The spinless Salpeter equation for a particle of mass 0.5 in a potential that changes its power

In the continuum in three dimensions (ħ = c = 1), H = √(p² + 0.25) + V(r), with V = 30r√(1 + r²). Bound the lowest level E for ℓ = 0, 1 and 2. Gaps are relative to the kinetic energy, without the rest mass.

Bounds are rounded outwards (lower ones down, upper ones up). Gaps and other percentages come from the printed numbers.

Two local substitutes for the root give lower bounds. One is Herbst's inequality, which in the sector ℓ is |p| ≥ C/r with C = 2Γ(ℓ/2 + 1)²/Γ(ℓ/2 + ½)². It's applied after √(p² + 0.25) ≥ s|p| + 0.5√(1 − s²) for any s in [0, 1]. The other uses that the square root is operator monotone: for any φ(r), 0.25 + p² ≥ M = 0.25 + φ′ + (2ℓ + 2)φ/r − φ², so H ≥ V + √M if M ≥ 0. From above, the root lies below each tangent (0.25 + p² + μ²)/(2μ), which gives a Schrödinger operator, and Ritz's method can take it exactly in momentum space. All bounds are proved in interval arithmetic. Brackets show the gap to the best bound on the other side.

For ℓ = 0, where the kinetic energy is about 5.94 (uncertified):
- With C = 2/π and s = 1, V + C/r ≥ 8.785, with its minimum at r ≈ 0.14, so E ≥ 8.78 (62%).
- φ = 1.3r/(0.04 + r²) gives M = 0.25 + 3.9/(0.04 + r²) − 4.29r²/(0.04 + r²)² and E ≥ 9.88 (43%), tightest at r = 0.
- φ = 1.3r/(0.04 + r²) + 8r e^(−10r) gives M = 0.25 + 3.9/(0.04 + r²) − 4.29r²/(0.04 + r²)² + 24e^(−10r) − 80r e^(−10r) − 20.8r²e^(−10r)/(0.04 + r²) − 64r²e^(−20r) and E ≥ 10.73 (29%), tightest at r ≈ 0.17.
- The best φ solves a Klein–Gordon problem: a validated node count shows 0.25 + p² ≥ max(11.36 − V, 0)², so E ≥ 11.36 (19%).
- The nonrelativistic tangent μ = 0.5 adds 0.5 to the level of p² + V, at most 24.859, so E ≤ 25.36 (236%).
- The tangent μ = 6.7 adds about 3.369 to the level of p²/13.4 + V, at most 9.720, so E ≤ 13.09 (29%).
- The radial function e^(−7.7r) has ⟨V⟩ ≈ 6.081 and ⟨p²⟩ = 59.29, so Jensen's inequality would put its kinetic term below 7.717. Its momentum density, ∝ p²/(p² + 59.29)⁴, gives about 6.563, so E ≤ 12.65 (22%).
- Polynomials of 4, 6 and 8 terms times e^(−12r) give E ≤ 12.4655, 12.4632 and 12.4632 (1.4 s).
So 11.36 ≤ E ≤ 12.4632, a gap of 19%. The last Ritz step gained under 0.1% of that.

For ℓ = 1, where the kinetic energy is about 8.24 (uncertified):
- With C = π/2 and s = 1, V + C/r ≥ 13.897, with its minimum at r ≈ 0.22, so E ≥ 13.89 (35%).
- φ = 3r/(0.04 + r²) gives M = 0.25 + 15/(0.04 + r²) − 15r²/(0.04 + r²)² and E ≥ 15.26 (18%), tightest at r ≈ 0.27.
- φ = 3.2r/(0.04 + r²) − 32r e^(−10r) gives M = 0.25 + 16/(0.04 + r²) − 16.64r²/(0.04 + r²)² − 160e^(−10r) + 320r e^(−10r) + 204.8r²e^(−10r)/(0.04 + r²) − 1024r²e^(−20r) and E ≥ 15.48 (16%), tightest at r ≈ 0 and 0.27.
- The best φ gives E ≥ 16.33 (5.3%).
- The nonrelativistic tangent μ = 0.5 adds 0.5 to the level of p² + V, at most 37.459, so E ≤ 37.96 (263%).
- The tangent μ = 9 adds about 4.514 to the level of p²/18 + V, at most 12.771, so E ≤ 17.29 (12%).
- The radial function r e^(−9.8r) has ⟨V⟩ ≈ 8.054 and ⟨p²⟩ = 96.04, so Jensen's inequality would put its kinetic term below 9.813. Its momentum density, ∝ p⁴/(p² + 96.04)⁶, gives about 8.890, so E ≤ 16.95 (7.5%).
- Polynomials of 4, 6 and 8 terms times r e^(−15r) give E ≤ 16.7690, 16.7681 and 16.7681 (1.6 s).
So 16.33 ≤ E ≤ 16.7681, a gap of 5.3%. The last Ritz step gained under 0.1% of that.

For ℓ = 2, where the kinetic energy is about 10.2 (uncertified):
- With C = 8/π and s = 1, V + C/r ≥ 17.81, with its minimum at r ≈ 0.28, so E ≥ 17.8 (24%).
- φ = 13e^(−r) gives M = 0.25 + 78e^(−r)/r − 13e^(−r) − 169e^(−2r) and E ≥ 18.9 (13%), tightest at r ≈ 0.30.
- φ = 13.4e^(−r) − 110r e^(−10r) gives M = 0.25 + 80.4e^(−r)/r − 13.4e^(−r) − 179.56e^(−2r) − 770e^(−10r) + 1100r e^(−10r) + 2948r e^(−11r) − 12100r²e^(−20r) and E ≥ 19.2 (11%), tightest at r ≈ 0.26.
- The best φ gives E ≥ 20.05 (2.2%).
- The nonrelativistic tangent μ = 0.5 adds 0.5 to the level of p² + V, at most 49.384, so E ≤ 49.89 (293%).
- The tangent μ = 11 adds about 5.511 to the level of p²/22 + V, at most 15.214, so E ≤ 20.73 (6.7%).
- The radial function r² e^(−12r) has ⟨V⟩ ≈ 9.274 and ⟨p²⟩ = 144, so Jensen's inequality would put its kinetic term below 12.011. Its momentum density, ∝ p⁶/(p² + 144)⁸, gives about 11.188, so E ≤ 20.47 (4.1%).
- Polynomials of 4, 6 and 8 terms times r² e^(−20r) give E ≤ 20.2754, 20.2747 and 20.2745 (2.0 s).
So 20.05 ≤ E ≤ 20.2745, a gap of 2.2%. The last Ritz step gained under 0.1% of that.

The step from ℓ = 0 to ℓ = 1 is therefore between 3.8 and 5.5.